Freezing one spin at a time: a lower bound for a C₁₃H₁₁ cation with two hexagons in the Hubbard model

The neutral parent is C₁₃H₁₁, with the SMILES [CH2]c1ccccc1-c1ccccc1. Its 13 carbons, numbered in that order, have one π orbital each, and the 14 bonds are 1–2–…–13, 2–7 and 8–13. The Hamiltonian is H = −t Σ hᵢⱼ + U Σ nᵢ↑nᵢ↓, where hᵢⱼ = Σσ (c†ᵢσ cⱼσ + h.c.) hops along a bond. Here t = 1 and U = 2, so energies are in units of t.

We bound E₀, the lowest energy of this finite lattice model with 12 π electrons, from below using only 13×13 matrices.

Bounds are rounded outwards (lower ones down, upper ones up), unless marked “about”. Gaps and percentages come from the printed numbers.

The Hückel levels are ±2.327, ±1.934, ±1.325, ±1.231, ±1, ±0.759 and 0, so 12 free electrons close a shell below a gap of 0.759. Minimizing the one-body part and the interaction separately gives about −17.15. From above, the best determinant found gives −11.532 and a matrix-product state of bond dimension 200 gives E₀ ≤ −12.365, a correlation energy of 0.833.

Every multiplet has a state with six electrons of each spin. Write H = H↑ + H↓, where H↑ has the up spins' one-body terms and half of the interaction. The down electrons don't move in H↑ (a Falicov–Kimball model), so its minimum is found by freezing them on six atoms, raising those by 1, and filling the lowest six levels. H↓ has the same minimum. There are 1,716 patterns, in 1,044 symmetry classes, and all were bounded in interval arithmetic in 0.08 s. These are the lowest eight and the highest two. A bond is cut if just one of its ends holds a frozen electron.

frozen on | equivalent patterns | bonds cut | moving electrons there | energy ≥
{1, 3, 5, 7, 9, 13} | 1 | 12 | 1.61 | −6.5355
{1, 3, 5, 7, 9, 11} | 2 | 12 | 1.61 | −6.5320
{1, 3, 5, 9, 11, 13} | 1 | 11 | 1.60 | −6.5222
{1, 3, 7, 9, 11, 13} | 1 | 12 | 1.60 | −6.5221
{1, 5, 7, 9, 11, 13} | 1 | 12 | 1.62 | −6.5093
{1, 3, 5, 7, 10, 12} | 1 | 12 | 1.64 | −6.5050
{1, 3, 5, 7, 8, 10} | 2 | 11 | 1.67 | −6.4810
{1, 3, 5, 7, 9, 12} | 2 | 12 | 1.70 | −6.4754
{2, 9, 10, 11, 12, 13} | 1 | 5 | 2.53 | −5.8322
{8, 9, 10, 11, 12, 13} | 1 | 1 | 2.49 | −5.7775

With {1, 3, 5, 7, 9, 13} frozen, the filled levels are −1.921, −1.640, −1.048, −0.843, −0.618 and −0.466, and the next is 0.907. Before rounding, the filled levels add up to the table's first energy, so E₀ ≥ 2×(−6.5355) = −13.0710. That closes 85% of the distance from −17.15 to the upper bound and leaves 85% of the correlation energy.

Nothing yet makes the frozen and the moving electrons share one density, as the two spins do at Sᶻ = 0 in any multiplet. Adding Σ wᵢ(nᵢ↑ − nᵢ↓) to H↑ and subtracting it from H↓ leaves H unchanged, and keeps the halves mirror images. A moving electron now pays wᵢ and a frozen one −wᵢ. The table gives mean densities per spin and atom for the pattern above, each rounded on its own, and tuned values of w, with w₁ = 0.

equivalent atoms | frozen | moving | trial state | w
1 | 1 | 0.15 | 0.36 | 0
2 | 0 | 0.65 | 0.46 | 0.2
3 | 1 | 0.27 | 0.45 | 0.14
4 | 0 | 0.69 | 0.48 | 0.16
5 | 1 | 0.29 | 0.44 | 0.13
6 | 0 | 0.70 | 0.48 | 0.18
7 | 1 | 0.30 | 0.43 | 0.15
8 | 0 | 0.64 | 0.49 | 0.18
9, 13 | 1 | 0.30 | 0.48 | 0.15
10, 12 | 0 | 0.62 | 0.49 | 0.17
11 | 0 | 0.48 | 0.48 | 0.16

lowest patterns now | bonds cut | filled levels' sum ≥ | Σw over the pattern | energy ≥
{2, 3, 5, 8, 10, 12} | 12 | −5.3495 | 0.99 | −6.3395
{2, 3, 5, 6, 8, 10} | 10 | −5.3379 | 1 | −6.3379
{2, 3, 5, 7, 10, 12} | 10 | −5.3771 | 0.96 | −6.3371
{2, 4, 6, 7, 9, 11} | 10 | −5.3365 | 1 | −6.3365
{2, 3, 6, 8, 10, 12} | 12 | −5.2964 | 1.04 | −6.3364
{2, 3, 5, 7, 9, 11} | 10 | −5.4037 | 0.93 | −6.3337

So E₀ ≥ 2×(−6.3395) = −12.6790, and the gap shrinks by 56%, to 38% of the correlation energy. For other U and electron numbers N the same steps give:

U | N | a lowest pattern at w = 0 | bonds cut | E₀ ≥ | with tuned w | E₀ ≤ (determinant)
−4 | 12 | {2, 4, 6, 8, 10, 12} | 14 | −33.251 | −32.952 | −30.500
0.5 | 12 | {1, 3, 5, 7, 9, 13} | 12 | −15.956 | −15.829 | −15.739
4 | 12 | {1, 3, 5, 9, 11, 13} | 11 | −10.524 | −10.045 | −7.374
8 | 12 | {1, 3, 5, 9, 11, 13} | 11 | −7.887 | −7.419 | −4.486
16 | 12 | {1, 3, 5, 9, 11, 13} | 11 | −5.896 | −5.502 | −3.103
2 | 10 | {1, 3, 4, 6, 7} | 6 | −13.339 | −12.899 | −11.732
2 | 14 | {2, 4, 6, 8, 10, 11, 12} | 12 | −11.071 | −10.679 | −9.532